Error bounds on the dipole moment μ_z of HNCl⁻

HNCl⁻ lies in the yz plane, with z pointing from N to Cl and H on the +y side. It has N–H = 1.05 Å, N–Cl = 1.90 Å and ∠HNCl = 95°. Ĥ is the Coulomb Hamiltonian of 14 electrons (12 more are frozen) in 9 orbitals: 6a′² 7a′² 8a′² 2a″² 9a′² 10a′² 3a″² of Hartree–Fock (RHF) in aug-cc-pVDZ, and the 2 virtual combinations closest to the STO-3G space. Its rounded integrals define a finite-basis problem, not the continuum one. Energies are in mEh, with totals counted from E(RHF) = −514.467 Eh. The Fock levels are 6a′ −885 (58% on Cl), 7a′ −715, 8a′ −316 (50% on N), 2a″ −245 (79% on Cl), 9a′ −235 (75% on Cl), 10a′ −177 (62% on Cl), 3a″ −108 (77% on N), 11a′ 500 (71% on N) and 12a′ 826 (55% on H). Percentages are uncertified weights of orbitals on atoms and, below, of vectors in excitations i → a of the RHF determinant (only the largest are listed).

ψ is the lowest of 302 ¹A′ states (in Cs), and A is the dipole moment μ_z, Σqz over all charges q, about the centre of nuclear charge (in D). Operators are projected on these states. Atomic orbitals are the valence STO-3G functions, projected on the active orbitals and Löwdin-orthogonalized. Enclose ⟨A⟩ in ψ from the means E, a and standard deviations σ, Δ of Ĥ, A in trial states φ: the normalized Møller–Plesset wavefunctions through a given order. A sharp floor under the second level may be used. Bounds are rounded outwards. Widths are taken from the printed bounds; other table entries, intermediate steps and diagnostics use unrounded values.

As an exception, ratios quoted in the text come from the printed numbers. Bounds on sin θ are rounded up, and the worst-case cos θ down.

The one-electron matrix of A has the rounded eigenvalues −5.4, −3.13, −3.07, −0.71, 4.43, 6.16, 6.19, 6.69, 8.11, and the frozen electrons add −17.00. Filling the unrounded ones from either end with 7 pairs gives A₋ = −8.1 ≤ A ≤ A₊ = 38.6. Shell by shell, RHF gives −17.003 (frozen electrons) + 2×1.106 (6a′) + 2×1.944 (7a′) + 2×3.253 (8a′) − 2×0.863 (2a″) − 2×0.540 (9a′) + 2×0.485 (10a′) + 2×3.920 (3a″) ≈ 1.61. The determinant's Δ² = 2×3.31² (9a′ → 11a′) + 2×1.70² (10a′ → 11a′) + 2×1.32² (8a′ → 11a′) + … ≈ 5.63², and its σ² = 270² is 12% 8a′² → 12a′², 11% 9a′² → 11a′² and 8.3% 8a′ 10a′ → 12a′². The second ¹A′ level (82% 10a′ → 11a′), rounded down, is β = 243. A verified Cholesky factorization of Ĥ − β plus a rank-one term proves that only ψ lies below it (this step needs the whole matrix, and is not timed below).

Write ψ = φ cos θ + χ sin θ, with χ ⊥ φ. Any admixture of levels above β adds to the spread of φ's energy, so (Temple, Eckart) tan θ ≤ σ/(β − E), which for order 1 is 88.12/(243 + 43.4): at worst, sin θ = 0.2941 and cos θ = 0.9557. If B ⪰ 0 has mean b in φ, Cauchy–Schwarz gives ⟨B⟩ ≥ ⟨ψ|B|φ⟩²/b ≥ (b cos θ − Δ sin θ)²/b for a positive bracket (Weinhold). Here a = 1.65 and Δ = 5.242. For B = A + 8.1 the bracket is 9.75×0.9557 − 5.242×0.2941 = 7.78, so ⟨A⟩ ≥ −8.1 + 7.78²/9.75 ≈ −1.9. For B = 38.6 − A the bracket is 36.95×0.9557 − 5.242×0.2941 = 33.77, so ⟨A⟩ ≤ 38.6 − 33.77²/36.95 ≈ 7.8.

The same steps for each trial state, with the milliseconds taken to find it, give:
φ | dimension | ms | E | σ | a | Δ | sin θ ≤ | lower | upper
RHF | 1 | <0.1 | 0.0 | 270 | 1.61 | 5.63 | 0.744 | −7.6 | 27.2
order 1 | 76 | 0.1 | −43.4 | 88.1 | 1.65 | 5.24 | 0.295 | −1.9 | 7.8
order 2 | 302 | 0.2 | −48.5 | 35.2 | 1.89 | 5.20 | 0.120 | 0.5 | 3.7
order 3 | 302 | 0.2 | −49.4 | 15.3 | 1.99 | 5.17 | 0.0523 | 1.4 | 2.7
order 4 | 302 | 0.2 | −49.5 | 6.85 | 2.03 | 5.15 | 0.0235 | 1.78 | 2.30
order 6 | 302 | 0.3 | −49.6 | 1.54 | 2.06 | 5.15 | 0.00525 | 2.00 | 2.12
order 8 | 302 | 0.4 | −49.6 | 0.436 | 2.062 | 5.14 | 0.00150 | 2.046 | 2.078

The RHF value, 1.6065, is first excluded by order 4, and order 8 proves that correlation in this space raises ⟨A⟩ by 0.439 to 0.472 D. ⟨A⟩ is positive, as order 2 is the first to prove. The width at order 8 is 7.0% of 0.456, the distance from RHF's 1.606 to the uncertified true 2.062.

Diagonalization (uncertified) gives E₀ = −49.58 and ⟨A⟩ = 2.0620, and locates the slack. For some of the trial states, the table compares the bound on sin θ that an exact E₀ would allow with the true value, and then shows what the error χ is made of and how much it changes ⟨A⟩:
φ | E − E₀ | Eckart's √((E − E₀)/(β − E₀)) | true sin θ | χ | cosine of χ and (A − a)φ | linear term, sin 2θ ⟨χ, Aφ⟩ | ⟨A⟩ − a
order 1 | 6.1 | 0.15 | 0.081 | 62% doubles | 0.49 | 0.41 | 0.41
order 2 | 1.1 | 0.061 | 0.036 | 58% doubles | 0.47 | 0.17 | 0.17
order 3 | 0.21 | 0.027 | 0.016 | 58% doubles | 0.44 | 0.073 | 0.073
order 4 | 0.044 | 0.013 | 0.0077 | 63% doubles | 0.36 | 0.029 | 0.029
order 6 | 0.0027 | 0.0031 | 0.0021 | 78% doubles | 0.14 | 0.0031 | 0.0031

At order 2, the bound on sin θ is 3.3 times the truth: it allows for an error only 293 above E₀, while the root-mean-square excitation is 991.

With order 8's sin θ ≤ 0.00150, other observables are bounded too:
observable | range | RHF | a | Δ | lower | upper
valence population of H, the number of electrons in its atomic orbital | [0, 2] | 0.8973 | 0.9189 | 0.633 | 0.9169 | 0.9208
valence s population of N, the number of electrons in that atomic orbital | [0, 2] | 1.7737 | 1.7750 | 0.445 | 1.7736 | 1.7764

Varying N–Cl, with new orbitals, order 8 gives:
N–Cl | β − E | σ | sin θ ≤ | range | a | Δ | lower | upper
1.70 Å | 372 | 0.184 | 0.000496 | [−8.5, 34.6] | 2.4463 | 4.77 | 2.4415 | 2.4511
1.90 Å | 293 | 0.436 | 0.00150 | [−8.1, 38.6] | 2.062 | 5.14 | 2.046 | 2.078
2.20 Å | 221 | 1.84 | 0.00834 | [−8, 44.3] | 0.80 | 5.48 | 0.70 | 0.89
2.60 Å | 122 | 5.54 | 0.0454 | [−8.2, 51.6] | −1.4 | 5.12 | −2.0 | −0.8
3.00 Å | 88 | 8.43 | 0.0954 | [−8.6, 58.8] | −3.2 | 4.17 | −4.1 | −1.8

So ⟨A⟩ falls at each step up to 2.60 Å, and it has opposite signs at 2.20 Å and 2.60 Å.